Two-mode Rabi model: which of two sectors lies lower

A doublet (σz = ±1, σ₊ = σ₋† = |↑⟩⟨↓|) couples to untruncated oscillators a and b. In units of a's quantum,
H = a†a + b†b + 2.5σz + 0.4(ab + a†b†)(σ₊ + σ₋).
E₁ is the lowest energy among the states that H connects to |0,0,↑⟩ (no quanta in a, none in b), and E₂ the same for |0,1,↓⟩. Enclose E₂ − E₁.

Bounds are rounded outwards (lower ones down, upper ones up), and pivots are rounded down. Gaps come from the printed numbers.

First sector. abσ₋ annihilates |0,0,↑⟩, and a†b†σ₋ and a†b†σ₊ alternately generate |0,0,↑⟩, |1,1,↓⟩, |2,2,↑⟩, |3,3,↓⟩, |4,4,↑⟩, …. In this chain d(n) = ⟨n|H|n⟩ and β(n) = ⟨n−1|H|n⟩², counting sites from 0.
|2j,2j,↑⟩: d(2j) = 2j + 2j + 2.5 = 4j + 2.5, β(2j) = 0.16(2j)².
|2j+1,2j+1,↓⟩: d(2j+1) = (2j+1) + (2j+1) − 2.5 = 4j − 0.5, β(2j+1) = 0.16(2j+1)².
Thus d = 2.5, −0.5, 6.5, 3.5, 10.5, 7.5, 14.5, 11.5, … and β = 0, 0.16, 0.64, 1.44, 2.56, 4, 5.76, 7.84, ….

Second sector. abσ₊ annihilates |0,1,↓⟩, and a†b†σ₊ and a†b†σ₋ alternately generate |0,1,↓⟩, |1,2,↑⟩, |2,3,↓⟩, |3,4,↑⟩, |4,5,↓⟩, ….
|2j,2j+1,↓⟩: d(2j) = 2j + (2j+1) − 2.5 = 4j − 1.5, β(2j) = 0.16(2j+1)(2j).
|2j+1,2j+2,↑⟩: d(2j+1) = (2j+1) + (2j+2) + 2.5 = 4j + 5.5, β(2j+1) = 0.16(2j+2)(2j+1).
Thus d = −1.5, 5.5, 2.5, 9.5, 6.5, 13.5, 10.5, 17.5, … and β = 0, 0.32, 0.96, 1.92, 3.2, 4.8, 6.72, 8.96, ….

In the second sector, ψ = (50, −4, 1) has Σψ² = 2517 and Σdψ² = −3750 + 88 + 2.5 = −3659.5, and the links subtract 2(200√0.32 + 4√0.96) ≥ 234.1, so ⟨H⟩ ≤ (−3659.5 − 234.1)/2517 ≤ −1.546. For any weight q > 0, a link can lower the energy by at most qψ(n)² + (β/q)ψ(n−1)², by a completed square. So H ≥ diag R, with R(n) = d(n) − q(n) − β(n+1)/q(n+1) and q(0) = 0. In the first sector, q(2j) = 2j and q(2j+1) = 2j+1 give
R(2j) = 4j + 2.5 − 2j − 0.16(2j+1) = 1.68j + 2.34,
R(2j+1) = 4j − 0.5 − (2j+1) − 0.16(2j+2) = 1.68j − 1.82.
Beyond site 3, R(n) ≥ R(5) = 1.54 ≥ x = −0.647, so there the pivots of H − x, eliminated inwards by p(n) = d(n) − x − β(n+1)/p(n+1), are at least q(n). From q(4) = 4, rounding down:
p(3): 4.147 − 2.56/4 → 3.507
p(2): 7.147 − 1.44/3.507 → 6.736
p(1): 0.147 − 0.64/6.736 → 0.051
p(0): 3.147 − 0.16/0.051 → 0.009
All are positive, so E₁ ≥ −0.647 > −1.546 ≥ E₂.

Conversely, for E₁, ψ = (6, −50, 6, −2) has Σψ² = 2576 and Σdψ² = 90 − 1250 + 234 + 14 = −912, and the links subtract 2(300√0.16 + 300√0.64 + 12√1.44) ≥ 748.8, so ⟨H⟩ ≤ (−912 − 748.8)/2576 ≤ −0.644. For E₂, q(2j) = 2j+1 and q(2j+1) = 2j+2 give, for n ≥ 1,
R(2j) = 4j − 1.5 − (2j+1) − 0.16(2j+1) = 1.68j − 2.66,
R(2j+1) = 4j + 5.5 − (2j+2) − 0.16(2j+2) = 1.68j + 3.18.
Beyond site 3, R(n) ≥ R(4) = 0.7 ≥ x = −1.549, and from q(4) = 5:
p(3): 11.049 − 3.2/5 → 10.409
p(2): 4.049 − 1.92/10.409 → 3.864
p(1): 7.049 − 0.96/3.864 → 6.8
p(0): 0.049 − 0.32/6.8 → 0.001
Hence 0.899 ≤ E₁ − E₂ ≤ −0.644 + 1.549 = 0.905.

With more digits, and the two gaps' sum relative to the splitting of about 0.902:
last site kept | E₁ | E₂ | both gaps/splitting | decided | time
1 | [−0.87, −0.55] | [−1.5476, −1.5454] | 0.36 | yes | 5 ms
2 | [−0.6469, −0.6405] | [−1.54722, −1.54699] | 0.0074 | yes | 7 ms
3 | [−0.64589, −0.64502] | [−1.5470690, −1.5470642] | 9.7e-4 | yes | 7 ms
4 | [−0.645322, −0.645299] | [−1.54706748, −1.54706714] | 2.6e-5 | yes | 7 ms
So −0.901769 ≤ E₂ − E₁ ≤ −0.901745 from the last row, against −1 without the coupling. The last row's upper states have ⟨a†a⟩ ≈ 1.00, ⟨b†b⟩ ≈ 1.00 and ⟨σz⟩ ≈ −0.942, against ⟨a†a⟩ ≈ 0.00778, ⟨b†b⟩ ≈ 1.01 and ⟨σz⟩ ≈ −0.986 (uncertified).

With the couplings scaled by λ:
λ | E₂ − E₁
0.25 | [−0.994, −0.993]
0.5 | [−0.976, −0.975]
0.75 | [−0.945, −0.944]
1 | [−0.902, −0.901]
1.25 | [−0.847, −0.846]
1.5 | [−0.780, −0.779]
2 | [−0.604, −0.603]